Error bounds on the occupation of 11a′ in the methylperoxy radical

The methylperoxy radical, CH₃O₂, has the SMILES CO[O], whose order numbers its heavy atoms. The conformer taken has these (x, y, z) in Å and their images under x → −x: C1 (0, 0.01, 0.44), O2 (0, 0.64, −0.87), O3 (0, −0.28, −1.82), H on C1 (0.90, −0.60, 0.55), H on C1 (0, 0.84, 1.16). Ĥ is the Coulomb Hamiltonian of 15 electrons (10 more are frozen) in 10 orbitals: 6a′² 7a′² 8a′² 1a″² 9a′² 2a″² 10a′² 3a″¹ of Hartree–Fock (ROHF) in cc-pVDZ, and the lowest 2 of the 5 virtual combinations closest to the STO-3G space. Its rounded integrals define a finite-basis problem, not the continuum one. Energies are in mEh, with totals counted from E(ROHF) = −189.211 Eh. The spin-averaged Fock levels are 6a′ −930 (38% on C1), 7a′ −688 (37% on O2), 8a′ −677 (38% on O3), 1a″ −672 (47% on O2), 9a′ −558 (36% on H), 2a″ −531 (39% on O2), 10a′ −476 (61% on O3), 3a″ −199 (88% on O3), 11a′ 438 (37% on O2) and 12a′ 509 (41% on C1). Percentages are uncertified weights of orbitals on atoms (all H together) and, below, of vectors in excitations i → a of the ROHF determinant (only the largest are listed).

ψ is the lowest of 1634 ²A″ states (in Cs), and A is the occupation of 11a′, the number of electrons in that orbital. Operators are projected on these states. Enclose ⟨A⟩ in ψ from the means E, a and standard deviations σ, Δ of Ĥ, A in trial states φ: configuration interaction truncated by excitation rank. A sharp floor under the second level may be used. Bounds are rounded outwards. Widths are taken from the printed bounds; other table entries, intermediate steps and diagnostics use unrounded values.

As an exception, ratios quoted in the text come from the printed numbers. Bounds on sin θ are rounded up, and the worst-case cos θ down.

The one-electron matrix of A has the rounded eigenvalues 0 (×9), 1. Filling the unrounded ones from either end with 8 up spins and 7 down spins gives A₋ = 0 ≤ A ≤ A₊ = 2. The determinant is an eigenstate of A, with Δ = 0, and its σ² = 272² is 8.5% 8a′² → 12a′², 7.5% 8a′² → 11a′² and 6.6% 7a′ 8a′ → 11a′ 12a′. The second ²A″ level (64% 2a″ → 3a″), rounded down, is β = 197. A verified Cholesky factorization of Ĥ − β plus a rank-one term proves that only ψ lies below it (this step needs the whole matrix, and is not timed below).

Write ψ = φ cos θ + χ sin θ, with χ ⊥ φ. Any admixture of levels above β adds to the spread of φ's energy, so (Temple, Eckart) tan θ ≤ σ/(β − E), which for CISD is 59.71/(197 + 49.6): at worst, sin θ = 0.2354 and cos θ = 0.9718. If B ⪰ 0 has mean b in φ, Cauchy–Schwarz gives ⟨B⟩ ≥ ⟨ψ|B|φ⟩²/b ≥ (b cos θ − Δ sin θ)²/b for a positive bracket (Weinhold). Here a = 0.031 and Δ = 0.2058. For B = A the bracket is 0.031×0.9718 − 0.2058×0.2354 = −0.018, which adds nothing to A₋. For B = 2 − A the bracket is 1.969×0.9718 − 0.2058×0.2354 = 1.865, so ⟨A⟩ ≤ 2 − 1.865²/1.969 ≈ 0.24.

The same steps for each trial state, with the milliseconds taken to find it, give:
φ | dimension | ms | E | σ | a | Δ | sin θ ≤ | lower | upper
ROHF | 1 | <0.1 | 0.0 | 272 | 0.000 | 0 | 0.810 | A₋ | 1.32
CIS | 23 | 0.2 | −0.3 | 272 | 0.0003 | 0.0184 | 0.810 | A₋ | 1.33
CISD | 198 | 2 | −49.6 | 59.7 | 0.031 | 0.206 | 0.236 | A₋ | 0.24
CISDT | 736 | 33 | −50.3 | 46.6 | 0.032 | 0.211 | 0.186 | A₋ | 0.18
CISDTQ | 1394 | 250 | −51.0 | 6.55 | 0.033 | 0.214 | 0.0264 | 0.022 | 0.046

The width at CISDTQ is 72% of 0.0333, the distance from ROHF's 0 to the uncertified true 0.0333.

Diagonalization (uncertified) gives E₀ = −51.02 and ⟨A⟩ = 0.0333, and locates the slack. For some of the trial states, the table compares the bound on sin θ that an exact E₀ would allow with the true value, and then shows what the error χ is made of and how much it changes ⟨A⟩:
φ | E − E₀ | Eckart's √((E − E₀)/(β − E₀)) | true sin θ | χ | cosine of χ and (A − a)φ | linear term, sin 2θ ⟨χ, Aφ⟩ | ⟨A⟩ − a
CISD | 1.5 | 0.077 | 0.028 | 53% triples | 0.16 | 0.0018 | 0.0028
CISDT | 0.76 | 0.056 | 0.017 | 90% quadruples | 0.11 | 0.00078 | 0.0012
CISDTQ | 0.013 | 0.0072 | 0.0020 | 97% 5-fold excitations | 0.038 | 3.2×10⁻⁵ | 4.0×10⁻⁵

At CISDT, the bound on sin θ is 11 times the truth: it allows for an error only 248 above E₀, while the root-mean-square excitation is 2710. For CISDT, (A − a)φ is 94% doubles and χ mainly quadruples, and taking the two as parallel overstates the linear term 9.1-fold.

With CISDTQ's sin θ ≤ 0.0264, other observables are bounded too:
observable | range | ROHF | a | Δ | lower | upper
dipole moment μ_y, Σqy over all charges q, about the centre of nuclear charge (in D) | [−12.8, 14.2] | −0.66 | −0.44 | 3.25 | −0.63 | −0.26
number of promoted electrons, the total occupation of the orbitals that ROHF leaves empty | [0, 4] | 0 | 0.058 | 0.307 | 0.042 | 0.077

Varying O2–O3 (moving its two sides rigidly), with new orbitals, CISDTQ gives:
O2–O3 | β − E | σ | sin θ ≤ | range | a | Δ | lower | upper
1.10 Å | 378 | 2.61 | 0.00692 | [0, 2] | 0.0216 | 0.192 | 0.0190 | 0.0244
1.32 Å | 248 | 6.55 | 0.0264 | [0, 2] | 0.033 | 0.214 | 0.022 | 0.046
1.50 Å | 174 | 10.2 | 0.0587 | [0, 2] | 0.091 | 0.380 | 0.052 | 0.143
1.80 Å | 99 | 10.4 | 0.105 | [0, 2] | 0.24 | 0.619 | 0.13 | 0.40
2.10 Å | 45 | 5.65 | 0.124 | [0, 2] | 0.46 | 0.778 | 0.28 | 0.67